Orientation of iodoacetylene in 300 kV/cm and 60 GW/cm²

Treat iodoacetylene (SMILES C#CI) as a rigid linear rotor with B = 3.175 GHz. A static field of 300 kV/cm acts on its dipole of 0.13 D, and a nonresonant laser of 60 GW/cm², polarized along that field, acts on its polarizability anisotropy of 5.8 Å³ (B3LYP/def2-TZVPPD). The coupling is 0.5034 GHz per D·kV/cm and 0.3163 GHz per Å³·GW/cm². In units of B, rounded, with constants dropped and nuclear spin ignored,

H = J² − 6.18 cos θ − 34.7 cos²θ,

where θ is the angle between axis and field. The angular momentum J has projection M = 3 on the field. Bound the lowest energy E in this sector, and its ⟨cos θ⟩. All claims are about this model, not about experiment.

Bounds, including derived ones and the tabulated min U and max U, are rounded outwards (lower ones down, upper ones up). Slacks come from the printed numbers.

Put c = cos θ and write the state's θ dependence as (1 − c²)^(3/2)f(c). Then H takes f to −(1 − c²)f″ + 8cf′ + (12 − 6.18c − 34.7c²)f. Dropping the derivatives gives E ≥ −28.88, from c = 1. The field-free state f = 1 has ⟨c⟩ = 0 and ⟨c²⟩ = 1/9, so E ≤ 8.145.

For f = exp(∫W dc) the local energy is

U = 12 − 6.18c − 34.7c² + 8cW − (1 − c²)(W′ + W²),

and Barta's inequalities put E between its least and greatest values on [−1, 1]. The least is concave in W, so finding a good polynomial W is a convex problem.

W = 0.8 gives U = 11.36 + 0.22c − 34.06c², with minima −22.9 at c = −1 and −22.5 at c = 1.

W = 1.26 + 3.7c gives U ≈ 6.712 − 5.424c − 13.502c² + 9.324c³ + 13.69c⁴, with minima 2.82 at c = −0.93 and 2.38 at c = 0.6.

W = 1.882 + 3.78c − 1.6c² gives U ≈ 4.6781 − 2.1519c − 5.4041c² + 10.3239c³ + 5.706c⁴ − 12.096c⁵ + 2.56c⁶, with minima 3.566 at c = −0.63, 3.557 at c = 0.52 and 3.616 at c = 1.

In the table, Ritz's upper bound uses a polynomial f of one degree more than W. Degree 25 gives E ≤ 3.79168837, which is 4.35 below the field-free state's energy. Slack is the distance from min U up to that bound, relative to 4.35. The moments are those of the dual optimum, an uncertified distribution on the lowest points of U.

degree of W | min U | slack | max U | Ritz | ⟨c⟩ | ⟨c²⟩ | time
0 | −23 | 616% | 11.4 | 7.0 | 0.000 | 1.000 | 30 ms
1 | 2.3 | 34% | 10.8 | 4.9 | 0.517 | 0.392 | 50 ms
2 | 3.55 | 5.6% | 11.5 | 4.14 | 0.511 | 0.358 | 60 ms
3 | 3.740 | 1.2% | 36 | 3.856 | 0.471 | 0.349 | 90 ms
5 | 3.778 | 0.31% | 5.0 | 3.7928 | 0.521 | 0.348 | 100 ms
7 | 3.7881 | 0.082% | 4.00 | 3.7916955 | 0.524 | 0.348 | 200 ms
10 | 3.79147 | 0.0050% | 3.858 | 3.79168837 | 0.524 | 0.347 | 400 ms

The state of degree 25 has ⟨c⟩ = 0.524 and ⟨c²⟩ = 0.347. Altogether 3.79147 ≤ E ≤ 3.79168837, or about 12.04 GHz for iodoacetylene. Barta's lower bound is closer than Ritz's upper one at degree 2 and 3. The constant W = 6.18/8 would make U flat, and the bound exact, if the cos²θ coupling were W² ≈ 0.597 in place of 34.7.

E is concave in the coupling x = 6.18 of cos θ, with slope −⟨cos θ⟩. Lower bounds on either side (each from its own W), with the Ritz bound at x (rounded up), therefore enclose the slope. W of degree 0 gives E ≥ −23 at x = −23.82 and E ≥ −23 at 36.18, so (−23 − 4)/30 ≤ ⟨cos θ⟩ ≤ (4 + 23)/30, or −0.9 ≤ ⟨cos θ⟩ ≤ 0.9. W of degree 1 gives E ≥ 3.5 at x = −3.82 and E ≥ −3.2 at 16.18, so (3.5 − 3.8)/10 ≤ ⟨cos θ⟩ ≤ (3.8 + 3.2)/10, or −0.03 ≤ ⟨cos θ⟩ ≤ 0.70. W of degree 10 gives E ≥ 3.8438 at x = 6.08 and E ≥ 3.73895 at 6.28, so (3.8438 − 3.79169)/0.1 ≤ ⟨cos θ⟩ ≤ (3.79169 − 3.73895)/0.1, or 0.5211 ≤ ⟨cos θ⟩ ≤ 0.5274. The mean dipole of iodoacetylene along the field is between 0.06774 and 0.06857 D.

Gaps and ratios use the printed bounds unless stated. Intermediate decimals and uncertified values are each rounded from full precision. The final lower bound is the table's at degree 10.